³⁹Ar in the d3/2–f7/2 shell model with a contact force

³⁹Ar is modelled as two protons and five neutrons outside an inert ³²S core, in the finite basis of the orbits 0d3/2 and 0f7/2 at ε = 0 and 2.9 MeV. They interact only through the contact force −C b³ δ(r₁ − r₂), for oscillator orbitals of length b, with C = 100 MeV for pairs of isospin 0 and 80 MeV for isospin 1. Bound the ground-state energy E, the lowest of 4,546 levels.

Bounds are rounded outwards (lower ones down, upper ones up). Gaps come from the printed numbers.

Diagonal elements of the interaction V, in MeV:
d3/2–d3/2, J = 0…3: −2.67, −2.00, −0.53, −2.00
d3/2–f7/2, J = 2…5: −4.49, −1.50, −1.00, −1.90 (T = 0) and 0, −0.40, 0, −1.27 (T = 1)
f7/2–f7/2, J = 0…7: −3.89, −2.55, −0.93, −1.20, −0.45, −1.14, −0.23, −1.98
Between J = 0 pairs in d3/2, f7/2, V ≈ [−2.67, −2.96; −2.96, −3.89].

Average over all determinants of protons (d3/2)², neutrons (d3/2)⁴ (f7/2)¹. Pair counts times means of the unrounded V, isospin 0 then 1, are 5·(−2.000) + 10·(−0.889) for d3/2–d3/2 and 1·(−1.964) + 5·(−0.524) for d3/2–f7/2. With Σε = 2.9, this centroid gives E ≤ −20.57.

H is the sum over 21 pairs of V + (ε₁ + ε₂)/6, whose lowest eigenvalues, with their (J, T), are at least −5.762 (0⁺, 1), −4.007 (2⁻, 0), −3.611 (1⁺, 0) and −2.195 (3⁺, 0). So E ≥ 21·(−5.762) ≥ −121.01. By Sasaki's bound one pair state holds at most (7 − 1)/2 = 3 pairs, so filling the multiplets gives E ≥ 9·(−5.762) + 12·(−4.007) ≥ −99.95.

Minimizing ⟨H⟩ over two-body density matrices that obey necessary conditions gives a lower bound. Coupled to good angular momentum, the matrix has 24 entries, with ⟨T²⟩ ≥ 15/4. D, Q and G require ⟨O†O⟩ ≥ 0 for O = aa, a†a† and a†a, and T1 and T2 require ⟨O†O + OO†⟩ ≥ 0 for a†a†a† and a†a†a, in blocks labelled by the rank, parity and isospin of O. Where a row's optimum clearly violates a block not yet imposed, one is named. The last row gives up isospin averaging, to fix exactly Z = 2 valence protons.
conditions | blocks, largest size | E ≥ | gap | violated eigenvalue | time
D | 16, 2 | −121.00 | 1563% | G(1⁺, 0): −2.1 | 9 ms
DQ | 32, 2 | −121.00 | 1563% | G(1⁺, 0): −2.1 | 20 ms
DG | 40, 2 | −35.27 | 143% | T2(1/2⁺, 1/2): −0.12 | 20 ms
DQG | 56, 2 | −35.27 | 143% | T2(1/2⁺, 1/2): −0.12 | 30 ms
+T1 | 89, 7 | −35.27 | 143% | T2(1/2⁺, 1/2): −0.12 | 60 ms
+T2 | 128, 20 | −31.64 | 83% | – | 0.2 s
+sharp Z | 142, 40 | −29.84 | 53% | – | 0.6 s
From above, Hartree–Fock (80 ms) gives −22.11 and diagonalization in the better parity sector (2,272 states, 50 ms) gives −26.61. So −29.84 ≤ E ≤ −26.61 MeV, with the lower bound from the +sharp Z row, whose own certificate isn't printed. Gaps to that upper bound are shares of 6.04 MeV, the trial state's gain below the centroid.

In the trial state, the DQG certificate's squares make up its gap of 8.66 MeV (G 72%, D 28%). Of its 24 G blocks, these matter most. Listed, from unrounded values, are the lowest eigenvalue at the DQ optimum, the MeV lost if the block is dropped, its squares' value in the trial state, and the main transitions in its leading square.
block | eigenvalue | loss | value | transitions
(1⁺, 0) | −2.09 | 6.4 | 0.89 | 79% f7/2→f7/2, 21% d3/2→d3/2
(3⁺, 0) | −2.09 | 2.9 | 0.93 | 84% f7/2→f7/2, 16% d3/2→d3/2
(2⁻, 0) | −1.53 | 2.7 | 0.31 | 89% f7/2→d3/2, 11% d3/2→f7/2
(4⁻, 0) | −1.53 | 1.6 | 0.31 | 91% f7/2→d3/2, 9% d3/2→f7/2
(5⁺, 0) | −1.14 | 0.88 | 0.67 | 100% f7/2→f7/2
(2⁻, 1) | −0.30 | 0.17 | 1.65 | 82% f7/2→d3/2, 18% d3/2→f7/2
(1⁺, 1) | −0.42 | 0.15 | 1.19 | 70% f7/2→f7/2, 30% d3/2→d3/2
(5⁻, 0) | −1.53 | 0.10 | 0.16 | 75% f7/2→d3/2, 25% d3/2→f7/2

The orbits' occupations (uncertified), and the number of pairs in the fullest J = 0 isotriplet, with I the total spin:
optimum | d3/2 | f7/2 | pairs | ⟨I²⟩
DQ | 3.35 | 3.65 | 21.00 | −350.4
DQG | 4.49 | 2.51 | 2.74 | 0.0
+T1 | 4.49 | 2.51 | 2.74 | 0.0
+T2 | 4.88 | 2.12 | 2.64 | 1.4
Hartree–Fock | 6.00 | 1.00 | 2.00 | 18.8
diagonalization | 5.05 | 1.95 | 2.35 | 15.8

With ⟨H⟩ ≤ −26.61 added, the last rung proves that the lowest state has, on average, 2.94 to 5.80 nucleons in d3/2 and 1.20 to 4.06 in f7/2. So d3/2 holds at least 0.20 fewer than the 6 of simple filling.